The transverse-field Ising model on a trivalent cage of 3 triangles, 3 pentagons and 1 hexagon, at Γ = 0.5

With Pauli matrices on 10 sites, H = C − Γ Σ Xᵢ and C = Σ J ZᵢZⱼ over 15 bonds:
J = 1 on 1–2, 1–6, 1–7, 2–3, 2–4, 3–4, 3–10, 4–5, 5–6, 5–9, 6–7, 7–8, 8–9, 8–10, 9–10
Bound the lowest energy E₀.

Bounds are rounded outwards (lower ones down, upper ones up), and the values g(b) are rounded down before they are summed. Errors come from the printed bounds.

C is least, −9, in 4 configurations, such as {1,3,5,8} down, which frustrates 2–4, 6–7, 9–10. So −9 − 10×0.5 = −14 ≤ E₀ ≤ −9. Give each site half of its bonds' energy, of size at most ½Σ|J|. Xᵢ anticommutes with that, so E₀ ≥ −10×√(0.5² + 1.5²) ≥ −15.812. That ignores frustration. Sharing out only 0.25C, and bounding the rest by C's minimum, E₀ ≥ −0.75×9 − 10×√(0.5² + 0.375²) ≥ −13.000.

No off-diagonal element is positive, so E₀ ≥ min Hψ/ψ over configurations, for any ψ > 0 (Barta). Take ψ = r^(C/2) with r = 0.58. If flipping site i raises C by 2bᵢ, then Hψ/ψ = Σ g(bᵢ) with g(b) = −b/2 − 0.5×0.58ᵇ, which is at least −1.598 at b = 3, −0.79 at 1, −0.363 at −1, −1.063 at −3. The worst configuration at each value of C:
C | configurations | down spins of the worst | Hψ/ψ
−9 | 4 | {1,3,5,8} | 4g(3) + 6g(1) ≥ −11.132
−7 | 42 | {1,2,3,5,8} | 3g(3) + 6g(1) + g(−1) ≥ −9.897
−5 | 120 | {1,3,5,7} | 3g(3) + 4g(1) + 3g(−1) ≥ −9.043
−3 | 168 | {1,3,5} | 3g(3) + 3g(1) + 3g(−1) + g(−3) ≥ −9.316
−1 | 186 | {1,3,4,6} | g(3) + 6g(1) + g(−1) + 2g(−3) ≥ −8.827
1 | 204 | {1,4,6} | g(3) + 5g(1) + g(−1) + 3g(−3) ≥ −9.1
3 | 152 | {1,3} | 2g(3) + g(1) + 4g(−1) + 3g(−3) ≥ −8.627
5 | 72 | {1,2,3} | 3g(1) + 4g(−1) + 3g(−3) ≥ −7.011
7 | 48 | {2,3} | 3g(1) + 2g(−1) + 5g(−3) ≥ −8.411
9 | 26 | {1} | g(3) + 3g(−1) + 6g(−3) ≥ −9.065
15 | 2 | {} | 10g(−3) ≥ −10.63
So Barta's bound is E₀ ≥ −11.132.

The eigenvector certifies −9.95189 ≤ E₀ ≤ −9.95188. It has mean X ≈ 0.39, and weight ≈ 0.64 on the 4 minima of C. Optimized Barta and Rayleigh bounds, with sizes counted after symmetry, and errors from that upper end relative to the 0.95188 that it gains below −9:
  log ψ ∝ C (1 parameter): −11.113 (122%) and −9.581 (39%)
  a weight per bond (4 parameters): −10.729 (82%) and −9.766 (20%)
  + ZᵢZⱼ at distance 2 (8 parameters): −10.104 (16%) and −9.918 (3.6%)
  + all ZᵢZⱼ (10 parameters): −10.082 (14%) and −9.930 (2.3%)
  + any function of each bᵢ (13 parameters): −10.032 (8.4%) and −9.939 (1.4%)
Minimizing ⟨H⟩ subject only to ⟨O†O⟩ ≥ 0 needs no enumeration. It gives −10.711 (80%; 33 moments) with O spanned by 1 and single Paulis, −10.404 (47%; 71 moments) with bond ZZ too and −10.054 (11%; 443 moments, 0.5 s) with all bond strings.

The two simple lower bounds at other fields, each retuned, with wC shared out among the sites and the rest bounded by C's minimum:
Γ | w | anticommutation ≥ | r | Barta ≥ | E₀ ≤
0.25 | 0.15 | −11.02 | 0.47 | −9.81 | −9.23
1 | 0.5 | −17.00 | 0.697 | −14.54 | −12.95
3 | 1 | −33.55 | 0.8603 | −32.13 | −31.14
10 | 1 | −101.12 | 0.9525 | −100.72 | −100.36